Extended Bose–Hubbard model on the stacked triangular lattice at filling 1/2

Each site of the infinite stacked triangular lattice (triangular layers directly above one another) holds any number of bosons, n = b†b. A site has 6 in-plane bonds and 2 interlayer bonds.
H = −Σ_in-plane K_ij − 0.1 Σ_interlayer K_ij + ½ Σ_in-plane n_i n_j + 0.05 Σ_interlayer n_i n_j + Σ u_i, with K_ij = b_i†b_j + h.c. and u = 5n(n − 1).
Bound e, the lowest energy per site at mean density ⟨n⟩ = 1/2.

Bounds and percentage ranges are rounded outwards (lower ends down, upper ends up). Gaps and other percentages come from the printed numbers.

Anderson's bound writes H as a sum of overlapping cluster Hamiltonians h, each at least its lowest level. A chemical potential handles the density: replacing u by v = u + 0.2n shifts e by 0.1. Each h conserves N = Σ n, so small N can be diagonalized (levels at or near the minimum are rounded down, to certified floors). For the tail of large N, h is bounded by a sum of one-site floors, since ±K_ij ≤ n_i + n_j, and n_i n_j ≥ 0.
An in-plane bond has h = −K₁₂ + ½n₁n₂ + (5/31)(v₁ + v₂). On |1, 1⟩, |2, 0⟩ (symmetrized) it is [35/62, −2; −2, 52/31]. For N = 0…3 the lowest levels are 0, −0.9678, −0.955, 0.09. For whole n the floor is (25/31)n² − (55/31)n ≥ 0.7n − 267/155 on each end, so h ≥ 0.7N − 534/155, which is at least −0.6452 from N = 4 on.
An interlayer bond has 0.1 times the h of an in-plane bond.
So e ≥ −0.1 + 3 × (−0.9678) − 0.0968 ≥ −3.101.

For the star of bonds around a site, let h be 0.56u + 0.95n at the centre, plus the mean of 0.43u + 0.92n − 3K + 1.5n n_centre over its 6 in-plane neighbours, plus the mean of 0.01u + 0.02n − 0.1K + 0.05n n_centre over its 2 interlayer neighbours. For N = 0…7 the lowest levels are 0, −0.739, −1.068, −1.213, −1.2437, −1.242, −1.22, −1.174, and none is below −1.106 from there to N = 25. For whole n the floor is 2.8n² − 4.95n ≥ 0.3n − 2.45 on the centre, (43/120)n² − 0.705n ≥ 0.3n − 97/150 on each of 6 tips and 0.025n² − 0.065n ≥ 0.3n − 1.33 on each of 2 tips, so h ≥ 0.3N − 8.99, which is at least −1.19 from N = 26 on. The stars add up to H with u replaced by u + 1.89n, so e ≥ −0.945 − 1.2437 ≥ −2.189.

Trial states bound e from above. The best Gutzwiller product of one-site states that was found has probabilities P(0), P(1), … ≈ 0.545, 0.412, 0.042, 0.001, <0.001, … with |⟨b⟩| = 0.67. From its unrounded amplitudes, on-site energy 0.458, neighbours' interaction 0.388 and hopping −2.805 give e ≤ −1.959. Products of clusters of 2 sites, holding 1/6 of the in-plane bonds, give −1.969. Those of 3 sites, holding 1/3 of the in-plane bonds, give −1.982. Those of 4 sites, holding 5/12 of the in-plane bonds, give −1.989.

In the table, a cluster's bonds first have equal weights within a class, each with its share of its ends. Then each u, n, K_ij and n_i n_j gets its own weight. The chemical potential is optimized for every entry. Sectors up to the listed N (lower for a row's smaller clusters) are certified one by one, on symmetric states, which hold the lowest level by Perron–Frobenius. A star's rim is the bonds among its tips. An asterisk means that the tail's floor is reached, so a higher N could do better. Gaps from the reweighted bounds to −1.989 are relative to T = 2.80, the size of the hopping energy in the cluster product.
clusters | sites | N ≤ | states in the largest sector | e ≥ (equal) | e ≥ (reweighted) | gap | seconds
bonds | 2, 2 | 24 | 13 | −3.101 | −3.101 | 40% | 0.2
triangles + interlayer bonds | 3, 2 | 7 | 8 | −2.512 | −2.503 | 18% | 0.1
two triangles on one bond + interlayer bonds | 4, 2 | 8 | 55 | −2.486 | −2.468 | 17% | 0.2
stars | 9 | 27 | 87883 | −2.196 | −2.188 | 7.1% | 250
stars with their rims | 9 | 17 | 59171 | −2.400* | −2.192* | 7.3% | 88

Once averaged over the lattice's symmetries, a state has the same ⟨n⟩, ⟨u⟩ and ⟨K⟩ throughout each class, and reweighting exploits that. The optimum of the equally weighted stars has these uncertified averages:
part | averages | its best share of the class's u or K
α: 1 site of degree 8 | ⟨n⟩ = 0.52, ⟨u⟩ = 0.43 | 0.56
β: 6 sites of degree 1 | ⟨n⟩ = 0.49, ⟨u⟩ = 0.33 | 0.43
γ: 2 sites of degree 1 | ⟨n⟩ = 0.27, ⟨u⟩ = 0.06 | 0.01
6 in-plane bonds α–β | ⟨K⟩ = 0.94 | 1.00
2 interlayer bonds α–γ | ⟨K⟩ = 0.65 | 1.00
After reweighting, ⟨u⟩ = 0.38 on sites, ⟨K⟩ = 0.93 on in-plane bonds and ⟨K⟩ = 0.80 on interlayer bonds. Leaving the weights of n or of u unoptimized gives −2.191 or −2.191. With all weights free, also making equivalent sites agree on every P(n) up to n = 4 adds nothing visible. At the reweighted optimum (−2.188) the 9-site cluster has N = 4 and 5 with weights 0.50 and 0.50, and P(n) ≈ 0.537, 0.426, 0.036, 0.001, <0.001, … on a site of degree 8, against 0.543, 0.415, 0.041, 0.001, <0.001, … in the cluster product. Thus −2.188 ≤ e ≤ −1.989, and the Gutzwiller bound is too high by 1.0% to 8.2% of T.

With the hopping scaled by s, using reweighted two triangles on one bond + interlayer bonds:
s | e ≥ | Gutzwiller e ≤ | its largest |⟨b⟩|
1/4 | −0.342 | −0.062 | 0.58
1/2 | −1.017 | −0.629 | 0.63
3/4 | −1.732 | −1.272 | 0.66
5/4 | −3.215 | −2.671 | 0.68
3/2 | −3.970 | −3.398 | 0.69
2 | −5.492 | −4.880 | 0.69
As e is concave in s, the true hopping energy at s = 1 is at least (−5.492 + 1.989)/1 = −3.503 and at most (−1.989 + 0.342)/0.75 = −2.196.